Testing a bound from the variance for a linear rotor in an axial field

(a) A linear rotor has H = L² + V with V = −4 cos θ + cos²θ, in units of its rotational constant. E₀ is its lowest energy with L_z = 1. Writing ψ = f(θ) sin θ e^(iϕ) turns H into −∇² + V on f, where ∇²f = f″ + 3f′ cot θ, with weight sin³θ, and V gains the constant 2. With c = cos θ ∈ [−1, 1] and the constant 2 included, V = c² − 4c + 2. The state f = 1 − c has mean energy η and variance σ². Let C = η − σ²/4, which is Temple's formula with the free problem's first spacing. Prove or refute the claim E₀ ≥ C.
(b) A linear rotor has H = L² + V with V = −16 cos θ + cos²θ, in units of its rotational constant. With c = cos θ ∈ [−1, 1] and the constant 2 included, V = c² − 16c + 2. Let C = η − σ. The rest is as in (a).

Bounds are rounded outwards (lower ones down, upper ones up), and in the proof C is rounded towards E₀. Gaps and percentages come from the rounded numbers as printed.

(a) For f = 1 − c, (H − 4)f = −c³ + 5c² − 6c − 2. Averaging over the normalized measure, ⟨cⁿ⁺²⟩/⟨cⁿ⟩ = (n + 1)/(n + 5) and odd moments vanish, so ⟨c²⟩ = 1/5, ⟨c⁴⟩ = 3/35 and ⟨c⁶⟩ = 1/21. Then
  ‖f‖² = ⟨c² − 2c + 1⟩ = 1/5 + 1 = 6/5
  (f, (H − 4)f) = ⟨c⁴ − 6c³ + 11c² − 4c − 2⟩ = 3/35 + 11/5 − 2 = 2/7
  ‖(H − 4)f‖² = ⟨c⁶ − 10c⁵ + 37c⁴ − 56c³ + 16c² + 24c + 4⟩ = 1/21 + 111/35 + 16/5 + 4 = 1094/105
so η = 4 + (2/7)/(6/5) = 89/21 and σ² = (1094/105)/(6/5) − (5/21)² = 1268/147. So C = 89/21 − (1268/147)/4 = 102/49 > 2.081. Temple's inequality would need a proof that the rest of the spectrum in this sector lies above 89/21 + 4 = 173/21.

Take f = 1 + c, so that f′ = −sin θ. Averaging over the normalized measure, ⟨cⁿ⁺²⟩/⟨cⁿ⟩ = (n + 1)/(n + 5) and odd moments vanish, so ⟨c²⟩ = 1/5 and ⟨c⁴⟩ = 3/35. Then
  norm = ⟨c² + 2c + 1⟩ = 1/5 + 1 = 6/5
  kinetic = ⟨−c² + 1⟩ = −1/5 + 1 = 4/5
  potential = ⟨c⁴ − 2c³ − 5c² + 2⟩ = 3/35 − 1 + 2 = 38/35
and E₀ ≤ (4/5 + 38/35)/(6/5) = 11/7 < 1.572. That is less than C, so the claim is false.

A valid lower bound. For real W(θ), integrating ‖f′ + Wf‖² by parts gives H = A†A + U, with A = d/dθ + W and U = V + div W − W², where div W = W′ + 3W cot θ. As A†A ≥ 0, E₀ ≥ inf U, and a number lies under U if the difference can be written with no negative term. With W = (bc + a) sin θ, U = b²c⁴ + 2abc³ + (a² − b² + 5b + 1)c² + (−2ab + 4a − 4)c − a² − b + 2, and inf U is largest near a = 0.868 and b = −0.247. For W = (43/50 − 6c/25) sin θ,
  div W = −6c²/5 + 86c/25 + 6/25 and W² = −36c⁴/625 + 258c³/625 − 341c²/500 − 258c/625 + 1849/2500
  U = 36c⁴/625 − 258c³/625 + 241c²/500 − 92c/625 + 3751/2500
  U − 37/25 = (1 − c)[(c − 1/4)²(179/625 − 36c/625) + (1/25)(c + 1/4)²] ≥ 0
so E₀ ≥ 37/25 = 1.48.

So 1.480 ≤ E₀ ≤ 1.572, a gap of 2.0% of the height above the bottom of the well (4.52). Numerically (uncertified) E₀ ≈ 1.5245. On the same scale the lower bound misses it by 0.98%, and the upper by 1.1%. C ≈ 2.0816 lies above the numerical E₀ by 12% of that scale. The next level in this sector is near 6.49, against η ≈ 4.24.

(b) For f = 1 − c, (H − 8)f = −c³ + 17c² − 14c − 6. Averaging over the normalized measure, ⟨cⁿ⁺²⟩/⟨cⁿ⟩ = (n + 1)/(n + 5) and odd moments vanish, so ⟨c²⟩ = 1/5, ⟨c⁴⟩ = 3/35 and ⟨c⁶⟩ = 1/21. Then
  ‖f‖² = ⟨c² − 2c + 1⟩ = 1/5 + 1 = 6/5
  (f, (H − 8)f) = ⟨c⁴ − 18c³ + 31c² − 8c − 6⟩ = 3/35 + 31/5 − 6 = 2/7
  ‖(H − 8)f‖² = ⟨c⁶ − 34c⁵ + 317c⁴ − 464c³ − 8c² + 168c + 36⟩ = 1/21 + 951/35 − 8/5 + 36 = 1294/21
so η = 8 + (2/7)/(6/5) = 173/21 and σ² = (1294/21)/(6/5) − (5/21)² = 7540/147. So C = 173/21 − √(7540/147) > 1.07. Some point of the spectrum lies within σ of η, but it need not be the lowest.

Take f = 1 + 2c, so that f′ = −2 sin θ. Averaging over the normalized measure, ⟨cⁿ⁺²⟩/⟨cⁿ⟩ = (n + 1)/(n + 5) and odd moments vanish, so ⟨c²⟩ = 1/5 and ⟨c⁴⟩ = 3/35. Then
  norm = ⟨4c² + 4c + 1⟩ = 4/5 + 1 = 9/5
  kinetic = ⟨−4c² + 4⟩ = −4/5 + 4 = 16/5
  potential = ⟨4c⁴ − 60c³ − 55c² − 8c + 2⟩ = 12/35 − 11 + 2 = −303/35
and E₀ ≤ (16/5 − 303/35)/(9/5) = −191/63 < −3.03. That is less than C, so the claim is false.

A valid lower bound. With W = (bc + a) sin θ, U = b²c⁴ + 2abc³ + (a² − b² + 5b + 1)c² + (−2ab + 4a − 16)c − a² − b + 2, and inf U is largest near a = 2.60 and b = −0.536. For W = (13/5 − 8c/15) sin θ,
  div W = −8c²/3 + 52c/5 + 8/15 and W² = −64c⁴/225 + 208c³/75 − 1457c²/225 − 208c/75 + 169/25
  U = 64c⁴/225 − 208c³/75 + 1082c²/225 − 212c/75 − 317/75
  U + 43/9 = (c − 1/2)²(1 − c)(496/225 − 64c/225) + 2c²/45 ≥ 0
so E₀ ≥ −43/9 > −4.78.

So −4.78 ≤ E₀ ≤ −3.03, a gap of 17% of the height above the bottom of the well (10.3). Numerically (uncertified) E₀ ≈ −4.699. On the same scale the lower bound misses it by 0.79%, and the upper by 16%. C ≈ 1.076 lies above the numerical E₀ by 56% of that scale. The next level in this sector is near 4.82, against η ≈ 8.24.